Ground state of 12 particles with the Coulomb repulsion 1/r on a ring torus

12 identical classical particles lie on the torus (ρ − 1.5)² + z² = 1 (ρ is the distance from the z axis). Each of the 66 pairs adds v = 1/r, with r the straight-line distance. Enclose the lowest energy E₀ over all configurations.

Bounds are rounded outwards (lower ones down, upper ones up). Gaps come from the printed bounds.

The tangent in r² at r = 3.69 gives v ≥ 0.4065 − 0.0099516r² (rounded outwards). All points lie in a ball of squared radius 6.25, so Σ_pairs r² ≤ 900, and E₀ ≥ 17.87. A regular 12-gon at ρ = 2.5 has the distances 1.294, 2.5, 3.536, 4.33, 4.83, 5. Unrounded, they give v = 0.773, 0.400, 0.283, 0.231, 0.207, 0.200, so E₀ ≤ 23.93.

The best of 600 numerical descents (point group D6d), with its particles grouped by place on the meridian, and with distances and energies from the unrounded positions:
particles | ρ | z | azimuths φ (°) | nearest r | Σv within
6 | 2.258 | 0.652 | 0 60 120 180 240 300 | 1.751 | 4.8556
6 | 2.258 | −0.652 | 30 90 150 210 270 330 | 1.751 | 4.8556
Pairs between rows add 12.9657. The total, verified and rounded up, gives E₀ ≤ 22.6769.

Let K(x, x′) = Σ_m K_m(s, s′) cos m(φ − φ′), s being the place on the meridian. If each K_m is a positive semidefinite form in a few functions of s, then Σ_ij K, with i = j included, is a sum of squares. Subtracting it and sharing the one-body terms among the pairs gives E₀ ≥ 66 min [v − 2K(x, x′) + W(x) + W(x′)] with W = −K(x, x)/11. With functions adapted to the trial configuration above, a semidefinite program picks K at sampled positions, and the minimum is then bounded rigorously on small cells that cover all positions. Its dual, the relaxed optimum, is a pair distribution that no configuration need have. The table gives its (uncertified) particle count and mean z in zones cut midway between the rows above, omitting zones with under 0.01 and merging neighbours whose means nearly coincide. Gaps are relative to 12a|v′(a)| = 6.86, with a = 1.75 the median nearest distance.
functions for m = 0, 1, … | relaxed optimum | lower bound | gap | seconds
4 1 1 | 12 at ≈0 | 20.24 | 36% | 4.4
4 3 2 1 | 12 at ≈0 | 21.695 | 14% | 4.7
6 5 3 2 2 1 | 6 at 0.62, 6 at −0.62 | 22.6241 | 0.77% | 5.9
8 7 5 4 4 3 2 1 1 | 6 at 0.65, 6 at −0.65 | 22.6746 | 0.034% | 7.5

A harmonic costs nothing on a thin ring where its own sum vanishes. On the trial's first row of 6, the unrounded angles give Σ_ij cos m(φ − φ′) = 0, 0, 0, 0, 0, 36, 0, 0 for m = 1 to 8. Most of the best kernel's gap of 0.0023 is lost in passing from sampled positions to whole cells.

In all, 22.6746 ≤ E₀ ≤ 22.6769, a gap of 0.034% against the tangent's 70%.